Weighted cluster bounds for the spinless t–V model on the frustrated diamond chain at n = 1/2

Spinless fermions move on an infinite one-dimensional lattice with sites A, B and C in each cell. Each cell's bonds, with the far end's cell offset in brackets, are of two types:
  α (sides): A–B, A–C, B–A(1), C–A(1), with t = 1
  β (short diagonals): B–C, with t = −1
Coordination numbers are 4 for A, and 3 for B and C.

  H = Σ_bonds [−t T_ij + V q_i q_j],

with T_ij = c†_i c_j + h.c. and q_i = n_i − ½. Here V = 1. There are n = 1/2 fermions per site, or 3/2 per cell, and e is the ground-state energy per site. How well do clusters of 2 to 14 sites bound e from below?

Bounds are rounded outwards (lower ones down, upper ones up). Unless stated otherwise, gaps and percentages come from the printed numbers.

Single bonds. First write H as a sum of two-site operators h.
  α, 4 per cell (1 = A, 2 = B): h = −T_12 + q_1 q_2. With N = 0 to 2 fermions the lowest levels are 0.25, −1.25 and 0.25.
  β, 1 per cell (1 = B, 2 = C): h = T_12 + q_1 q_2. The levels are 0.25, −1.25 and 0.25.
The minima add, so e ≥ [4 × (−1.25) − 1.25]/3 ≥ −2.0834.

Upper bounds come from trial states. Uncorrelated sites, filled at random, have energy 0. A Hartree–Fock state with about equal densities on equivalent sites gives e ≤ −0.7936. Matrix-product states of bond dimension 16 and 100 give e ≤ −0.7947 and −0.7949. A gap is the distance from a lower bound to −0.7949, relative to the energy 0.7949 gained over the uncorrelated sites.

Anderson's clusters. Averaging a ground state over the lattice's symmetries keeps its energy and gives equivalent terms equal means. The equivalent sites are B ~ C. So if a cluster operator h has the same total coefficient, for each type of term, as one cell of H − μ Σ q_i, then 3e = ⟨h⟩, which is at least the lowest level λ of h over all sectors of particle number. Each bound has its own best μ, and a cluster's means refer to a mixture of the lowest states of h with the right density. The table gives the lower bound on e when each total is shared equally, and when the shares are optimized. Sites are named by position, so B1 is site B of cell 1.
row | sites | shape | bonds | largest sector | equal weights | optimized | gap | seconds
(a) | A0 B0 C0 | triangle | 2α 1β | 3 | −1.1277 | −1.1277 | 42% | <0.1
(b) | A0 B0 C0 A1 | two triangles | 4α 1β | 6 | −0.9068 | −0.9068 | 14% | <0.1
(c) | B0 C0 A1 B1 C1 | two triangles | 4α 2β | 10 | −0.9462 | −0.9462 | 19% | <0.1
(d) | A0 B0 C0 A1 B1 | two triangles, one dangling site | 5α 1β | 10 | −0.9853 | −0.8832 | 11% | <0.1
(e) | A0 B0 C0 A1 B1 C1 | three triangles | 6α 2β | 20 | −0.8991 | −0.8489 | 6.8% | 0.2
(f) | A0 B0 C0 A1 B1 C1 A2 | four triangles | 8α 2β | 35 | −0.8400 | −0.8235 | 3.6% | 0.1
(g) | B0 C0 A1 B1 C1 A2 B2 C2 | four triangles | 8α 3β | 70 | −0.8635 | −0.8301 | 4.4% | 0.2
(h) | A0 B0 C0 A1 B1 C1 A2 B2 | four triangles, one dangling site | 9α 2β | 70 | −0.9381 | −0.8235 | 3.6% | 0.3
(i) | A0 B0 C0 A1 B1 C1 A2 B2 C2 | five triangles | 10α 3β | 126 | −0.8650 | −0.8228 | 3.5% | 0.4
(j) | A0 B0 C0 A1 B1 C1 A2 B2 C2 A3 | six triangles | 12α 3β | 252 | −0.8385 | −0.8179 | 2.9% | 0.5
(k) | A0 B0 C0 A1 B1 C1 A2 B2 C2 A3 B3 C3 | seven triangles | 14α 4β | 924 | −0.8419 | −0.8122 | 2.2% | 2
(l) | B0 C0 A1 B1 C1 A2 B2 C2 A3 B3 C3 A4 B4 C4 | eight triangles | 16α 5β | 3432 | −0.8427 | −0.8108 | 2.0% | 4
(m) | A0 B0 C0 A1 B1 C1 A2 B2 C2 A3 B3 C3 A4 B4 | eight triangles, one dangling site | 17α 4β | 3432 | −0.8732 | −0.8099 | 1.9% | 6
With equal weights (c), (d), (g), (h), (i), (k), (l) and (m) each lose to some smaller cluster. Optimized, (f) with 7 sites beats every equal-weight row.

Number the sites as listed, from 1. Row (d) has bonds α 12 13 24 34 45, β 23. Its optimized weights, at μ = −1.29, round to
  h = −1.66(T_12 + T_13)/2 − 2(T_24 + T_34)/2 − 0.34 T_45 + T_23 + 1.06(q_1 q_2 + q_1 q_3)/2 + 2.61(q_2 q_4 + q_3 q_4)/2 + 0.33 q_4 q_5 + q_2 q_3 + 0.54 q_1 + 0.75 q_4 + 2.52(q_2 + q_3)/2 + 0.06 q_5.
With 0, 1, 2, … fermions the lowest levels are about −0.69, −2.51, −2.651, −2.648, −1.64, 3.18. The proved minimum gives e ≥ −2.6511/3 = −0.8837. A separate certificate, not shown, has less rounded coefficients, and its own minimum over all particle numbers gives −0.8832.

Row (e) has bonds α 12 13 24 34 45 46, β 23 56. Its optimized weights, at μ = −1.21, round to
  h = −1.42(T_12 + T_13)/2 − 1.42(T_24 + T_34)/2 − 1.16(T_45 + T_46)/2 + 0.82 T_23 + 0.18 T_56 − 0.18(q_1 q_2 + q_1 q_3)/2 + 4.12(q_2 q_4 + q_3 q_4)/2 + 0.06(q_4 q_5 + q_4 q_6)/2 + 1.11 q_2 q_3 − 0.11 q_5 q_6 + 0.28 q_1 + 0.93 q_4 + 2.11(q_2 + q_3)/2 + 0.31(q_5 + q_6)/2.
The levels are about −0.57, −2.545, −2.549, −2.546, −2.549, −1.38, 3.06. The proved minimum gives e ≥ −2.5488/3 = −0.8496. A separate certificate with less rounded coefficients gives −0.8489.

Row (i) has bonds α 12 13 24 34 45 46 57 67 78 79, β 23 56 89. In its certificate, at μ = −1.26, h is the sum over rows of the coefficient times the average of the operators.
operators | equal share | mean at equal shares (uncertified) | optimized coefficient, rounded
T_ij on α bonds, total −4:
  T_12, T_13 | 1/5 | 0.44 | −0.66
  T_24, T_34 | 1/5 | 0.47 | −1.1
  T_45, T_46 | 1/5 | 0.28 | −1.24
  T_57, T_67 | 1/5 | 0.48 | −0.9
  T_78, T_79 | 1/5 | 0.42 | −0.1
T_ij on β bonds, total 1:
  T_23 | 1/3 | −0.59 | 0.43
  T_56 | 1/3 | −0.47 | 0.54
  T_89 | 1/3 | −0.59 | 0.03
q_i q_j on α bonds, total 4:
  q_1 q_2, q_1 q_3 | 1/5 | −0.10 | 0.39
  q_2 q_4, q_3 q_4 | 1/5 | −0.09 | 1.32
  q_4 q_5, q_4 q_6 | 1/5 | −0.05 | 1.41
  q_5 q_7, q_6 q_7 | 1/5 | −0.08 | 0.61
  q_7 q_8, q_7 q_9 | 1/5 | −0.07 | 0.27
q_i q_j on β bonds, total 1:
  q_2 q_3 | 1/3 | −0.05 | 0.43
  q_5 q_6 | 1/3 | −0.04 | 0.5
  q_8 q_9 | 1/3 | −0.08 | 0.07
q_i on A, total 1.26:
  q_1 | 1/3 | −0.25 | 0.25
  q_4 | 1/3 | −0.15 | 0.67
  q_7 | 1/3 | 0.05 | 0.34
q_i on B and C, total 2.52:
  q_2, q_3 | 1/3 | 0.20 | 1.1
  q_5, q_6 | 1/3 | 0.02 | 1.32
  q_8, q_9 | 1/3 | −0.04 | 0.1
The levels are about −0.64, −2.15, −2.467, −2.468, −2.467, −2.468, −2.35, −1.77, −0.04, 3.14. The proved minimum gives e ≥ −2.4684/3 = −0.8228. Equal weights let ⟨q_7⟩ exceed ⟨q_1⟩ by 0.30, and the optimum brings both to about −0.06.

Reweighting (i) gains 0.0422, or 60% of its gap at equal weights. By the unrounded bounds of separate runs, reweighting only T_ij gives 26% of that gain, only q_i q_j gives 25% and only q_i gives 24%. Reweighting all but T_ij gives 56%, all but q_i q_j gives 92% and all but q_i gives 40%.

The gap 0.0279 of (i) splits among the terms of H by the difference of their uncertified means:
term | coefficient per site | mean in the bound | in the best trial state | part of the gap
T_ij on α bonds | −4/3 | 0.4008 | 0.3159 | 0.113
T_ij on β bonds | 1/3 | −0.4979 | −0.7747 | −0.092
q_i q_j on α bonds | 4/3 | −0.0786 | −0.0523 | 0.035
q_i q_j on β bonds | 1/3 | −0.0528 | −0.1374 | −0.028

Result: −0.8099 ≤ e ≤ −0.7949, a gap of 1.9%. The lower bound comes from row (m), by a separate certificate that is not shown.